Building the Kantorovich potential of three electrons on 8 sites of a square lattice

A finite lattice model has three electrons, at most one per site. The sites are A (0,0), B (1,0), C (2,0), D (3,0), E (1,1), F (2,1), G (4,1), H (2,2):

  A B C D
    E F   G
      H

The gate-screened pair energy 120(1/r − 1/√(r² + 4)) is rounded to w = 66, 36, 18, 14, 8, 7, 6, 3 at squared distances r² = 1, 2, 4, 5, 8, 9, 10, 17. The mean occupations are ρ = A 0.1, B 0.25, C 0.25, D 0.95, E 0.95, F 0.25, G 0.1, H 0.15. A plan is a mixture of configurations (lists of occupied sites) with these means, and V is the least mean repulsion of any plan. No quantum state with these occupations has less.

The pair energies are
   B  C  D  E  F  G  H
A 66 18  7 36 14  3  8
B    66 18 66 36  6 14
C       66 36 66 14 18
D          14 36 36 14
E             66  7 36
F                18 66
G                   14

Given any potential u on the sites, call a configuration's repulsion minus its sum of u its net energy. If c is the lowest of the 56 net energies, averaging gives V ≥ c + Σ u_i ρ_i. Start from the Fermi–Amaldi potential, 2/3 of Σ_{j≠i} w_ij ρ_j, rounded: u = A 45, B 76, C 91, D 33, E 43, F 90, G 35, H 49. The lowest are ACH, BFG, with c = 44 − 45 − 91 − 49 = −141, so V ≥ −141 + 151.8 = 10.8.

If every lowest configuration has at most k electrons in a set S, but ρ(S) > k, raising u on S by δ gains δ(ρ(S) − k), until a fuller configuration ties. Each step scans many sets for an S with a large gain. It lists the configurations that are lowest, then one that ties with them soonest and its present net energy.
1. S = DE has ρ = 1.9 but gets none from ACH, BFG. BDH has 1 there, at 46 − 76 − 33 − 49 = −112, so δ = 29. Now u = (45, 76, 91, 62, 72, 90, 35, 49), c = −141, V ≥ 65.9.
2. S = DE has ρ = 1.9 but gets at most 1 from ACH, BDH, BFG, CEG. ADE has 2 there, at 57 − 45 − 62 − 72 = −122, so δ = 19. Now u = (45, 76, 91, 81, 91, 90, 35, 49), c = −160, V ≥ 83.
3. S = CDEF has ρ = 2.4 but gets at most 2 from ADE, BDH, CEG. CDE has 3 there, at 116 − 91 − 81 − 91 = −147, so δ = 13. Now u = (45, 76, 104, 94, 104, 103, 35, 49), c = −186, V ≥ 88.2.
4. S = BDEG has ρ = 2.25 but gets 2 from ADE, CDE, CEG. BDE has 3 there, at 98 − 76 − 94 − 104 = −176, so δ = 10. Now u = (45, 86, 104, 104, 114, 103, 45, 49), c = −206, V ≥ 90.7.
5. S = H has ρ = 0.15 but gets none from ADE, BDE, CDE, CEG, DEG. DEH has 1 there, at 64 − 104 − 114 − 49 = −203, so δ = 3. Now u = (45, 86, 104, 104, 114, 103, 45, 52), c = −206, V ≥ 91.15.
6. S = F has ρ = 0.25 but gets none from ADE, BDE, CDE, CEG, DEG, DEH. DEF has 1 there, at 116 − 104 − 114 − 103 = −205, so δ = 1. Now u = (45, 86, 104, 104, 114, 104, 45, 52), c = −206, V ≥ 91.4.
7. S = ABCDFGH has ρ = 2.05 but gets 2 from ADE, BDE, CDE, CEG, DEF, DEG, DEH. BDF has 3 there, at 90 − 86 − 104 − 104 = −204, so δ = 2. Now u = (47, 88, 106, 106, 114, 106, 47, 54), c = −210, V ≥ 91.5.

The lowest configurations can now be mixed into ρ, and such a plan attains the bound:
probability | configuration | repulsion | sum of u
0.2 | BDE | 18 + 66 + 14 = 98 | 308
0.2 | CDE | 66 + 36 + 14 = 116 | 326
0.2 | DEF | 14 + 36 + 66 = 116 | 326
0.15 | DEH | 14 + 14 + 36 = 64 | 274
0.1 | ADE | 7 + 36 + 14 = 57 | 267
0.05 | BDF | 18 + 36 + 36 = 90 | 300
0.05 | CEG | 36 + 14 + 7 = 57 | 267
0.05 | DEG | 14 + 36 + 7 = 57 | 267
Hence V = 0.2·98 + 0.2·116 + 0.2·116 + 0.15·64 + 0.1·57 + 0.05·90 + 0.05·57 + 0.05·57 = 91.5, which is 22.77 below the mean field, Σ_{i<j} w_ij ρ_i ρ_j ≈ 114.27. Relative to that 22.77, the gap was 354% initially, 37% after step 2, 3.5% after step 4 and 0.44% after step 6.

Since c doesn't depend on ρ, the same u is a tangent bound for every other density:
charge moved | tangent bound | exact | an optimal plan
0.05 from A to B | 91.5 + 0.05·41 = 93.55 | 93.55 | 0.25 BDE + 0.2 CDE + 0.2 DEF + 0.15 DEH + 0.05 ADE + 0.05 BDF + 0.05 CEG + 0.05 DEG
0.05 from A to G | 91.5 + 0.05·0 = 91.5 | 91.5 | 0.2 BDE + 0.2 CDE + 0.2 DEF + 0.15 DEH + 0.1 DEG + 0.05 ADE + 0.05 BDF + 0.05 CEG
0.2 from C to G | 91.5 − 0.2·59 = 79.7 | 79.7 | 0.25 DEG + 0.2 BDE + 0.2 DEF + 0.15 DEH + 0.1 ADE + 0.05 BDF + 0.05 CEG
0.25 from C to A | 91.5 − 0.25·59 = 76.75 | 78.2 | 0.35 ADE + 0.2 BDE + 0.2 DEF + 0.15 DEH + 0.05 BFG + 0.05 DEG